A moment bootstrap for the attractive Hubbard model on the chain at n = 1/2

Spin-½ electrons move on an infinite one-dimensional lattice. The bonds are j–(j+1). Each site has two bonds.

  H = −Σ_bonds t T_ij + Σ_sites U d_i,

with T_ij = Σ_σ (c†_iσ c_jσ + h.c.), n_i = n_i↑ + n_i↓ and d_i = n_i↑ n_i↓. Here t = 1 and U = −3. There are n = 1/2 electrons per site, and e is the ground-state energy per site. Which families of operators raise the lower bound on e most?

Bounds on e are rounded outwards (lower ones down, upper ones up). Gaps and percentages come from the rounded bounds.

For any operators O_a, the matrix ⟨O_a† O_b⟩ is positive semidefinite. The expectation values (moments) of a ground state averaged over the symmetries of H obey this. So the least energy of all symmetric moments that do, and that have the given density, is a lower bound, which a sum of squares certifies. The equation of motion
  [c_1↑, H] = −[c_0↑ + c_2↑] − 3 n_1↓ c_1↑
suggests which O to try.

Positive density matrices on single bonds, kept throughout, give e ≥ −1.44301. At that optimum the amplitudes g = ⟨c†_i↑ c_j↑⟩ around a site have Σg² = 2 × 0.234² ≈ 0.110, within Pauli's limit ⟨n↑⟩(1 − ⟨n↑⟩) = 0.250 × 0.750 ≈ 0.188. Operators are taken from windows: those of radius 0 to 8, counted in bonds, around the sites 0 1 hold 2, 4, 6, 8, …, 16 and 18 sites. Taking as O every c_i and c†_i in the largest window gives −1.43938. That optimum has Σg² = 2 × 0.226² ≈ 0.102. The site is empty, spin up, spin down or doubly occupied with probabilities 0.6784, 0.0716, 0.0716 and 0.1784, for which Cauchy–Schwarz allows 0.0716(√0.6784 + √0.1784)² ≈ 0.111. Adding b_iσ = (2n_i,−σ − 1)c_iσ gives −1.28003. With windows of radius 0, 1, 2, 3, 5 and 8 this bound is −1.44301, −1.31241, −1.28755, −1.28183, −1.28018 and −1.28003.

Upper bounds come from trial states. Uncorrelated sites, filled at random so as to minimize just the on-site terms, have energy −0.75. A BCS state (on-site pair amplitudes up to 0.30) gives e ≤ −1.17254. Matrix-product states of bond dimension 16, 40 and 100 give e ≤ −1.21821, −1.21907 and −1.21914. A gap is the distance from a lower bound to −1.21914, relative to the energy −0.75 + 1.21914 = 0.46914 gained over the uncorrelated sites.

Each round now tries every remaining family and keeps the best. One-site operators fill the window of radius 7, and the others that of radius 6, which has 13 bonds. Here a pair i, j is a bond; a triple i, j, k is any three connected sites; l is two bonds from i; ñ_i = n_i − 1; S is the spin. Adjoints and all spin components are included. The 4-site ρ is the density matrix of the sites 0 1 2 3. A ground state also has ⟨[H, O]⟩ = 0, which is tried for number-conserving O of low degree whose equation needs no new moments. Trials above a size limit were skipped. Each entry is the rise of the rounded lower bound, in percent of the distance 0.06089 from −1.28003 to the upper bound, and 0 stands for anything under 0.05.
family | new moments at first | round 1 | round 2 | round 3 | round 4 | round 5 | round 6
{n_i, n_i², S_i, c†_i c_j} | 142 | 24.9 | 0 | 1.8 | 2.3 | 0.2 | kept
{c_i c_i, c_i c_j} | 51 | 0 | 0 | 0 | 0.1 | 0 | 0
ñ_i c_j | 93 | 50.7 | kept | kept | kept | kept | kept
S_i c_j | 126 | 44.4 | 6.4 | 5.2 | 4.0 | not tried | not tried
c†_i c_j c_j | 93 | 20.2 | 8.6 | 8.5 | 5.6 | kept | kept
{c†_i b_j, b†_i b_j} | 275 | 0.1 | 0 | 0 | 0 | 0 | not tried
c†_i c_j c_k | 447 | 8.9 | 9.0 | 10.7 | kept | kept | kept
ñ_i ñ_j c_k | 181 | 0 | 0.7 | 5.4 | 3.8 | not tried | not tried
c_i c_j c_k | 53 | 0 | 0 | 0 | 0.1 | 0 | 0
S_i c_l | 120 | 0.6 | 1.1 | 2.5 | 3.0 | not tried | not tried
4-site ρ | 456 | 48.3 | 9.2 | kept | kept | kept | kept
⟨[H, O]⟩ = 0 | 0 | no equations | no equations | 0.5 | 0.1 | 0.1 | 0.1
Once 4-site ρ is in, the gain from ñ_i ñ_j c_k grows from 0.7% to 5.4%. Once 4-site ρ is in, the gain from {n_i, n_i², S_i, c†_i c_j} grows from 0% to 1.8%. Most of what 4-site ρ offered in round 1 is also supplied by ñ_i c_j. Most of what S_i c_j offered in round 1 is also supplied by ñ_i c_j.

In the ladder each row adds to those above it. The last columns are some uncertified means at one optimum. Sums and limits use their unrounded values.
added | moments | largest matrix | seconds for this solve alone | lower bound | gap | d_i | T_ij | S_i·S_j | Σg² | its Cauchy–Schwarz limit
bonds only | 10 | 4 | <0.1 | −1.44301 | 48% | 0.169 | 0.936 | −0.122 | 0.110 | 0.122
c_i | 26 | 18 | <0.1 | −1.43938 | 47% | 0.178 | 0.904 | −0.107 | 0.102 | 0.111
b_i | 58 | 36 | <0.1 | −1.28003 | 13% | 0.165 | 0.785 | −0.073 | 0.077 | 0.127
ñ_i c_j | 151 | 62 | 0.2 | −1.24914 | 6.4% | 0.159 | 0.774 | −0.063 | 0.075 | 0.134
4-site ρ | 592 | 62 | 1 | −1.24354 | 5.2% | 0.157 | 0.772 | −0.059 | 0.074 | 0.135
c†_i c_j c_k | 1120 | 134 | 6 | −1.23705 | 3.8% | 0.158 | 0.762 | −0.055 | 0.073 | 0.134
c†_i c_j c_j | 1358 | 160 | 12 | −1.23366 | 3.1% | 0.158 | 0.760 | −0.055 | 0.072 | 0.135
{n_i, n_i², S_i, c†_i c_j} | 1475 | 160 | 13 | −1.23352 | 3.1% | 0.158 | 0.760 | −0.055 | 0.072 | 0.135
⟨[H, O]⟩ = 0 | 1475 | 160 | 13 | −1.23343 | 3.0% | 0.156 | 0.764 | −0.056 | 0.073 | 0.136
A spin with two neighbours has Σ_j S_i·S_j ≥ −1. In the row 'c_i', a site holds a spin with probability 0.143, which allows −0.143, yet the sum is −0.215. The later rows respect this to 0.01.

From the bound −1.23343 after round 6, leaving out c_i costs 0.00493; c†_i c_j c_k costs 0.00437; 4-site ρ costs 0.00290; b_i costs 0.00255; c†_i c_j c_j costs 0.00208; ñ_i c_j costs 0.00183; {n_i, n_i², S_i, c†_i c_j} costs 0.00017; ⟨[H, O]⟩ = 0 costs 0.00009.

The gap 0.01429 of the best bound splits among the terms of H by the difference of their uncertified means:
term | coefficient per site | mean in the bound | in the best trial state | part of the gap
d_i | −3 | 0.15637 | 0.15633 | 0.0001
T_ij | −1 | 0.76432 | 0.75015 | 0.0142

Result: −1.23343 ≤ e ≤ −1.21914, a gap of 3.0%. The best mean-field energy found, −1.17254, is too high by 0.04660 to 0.06089.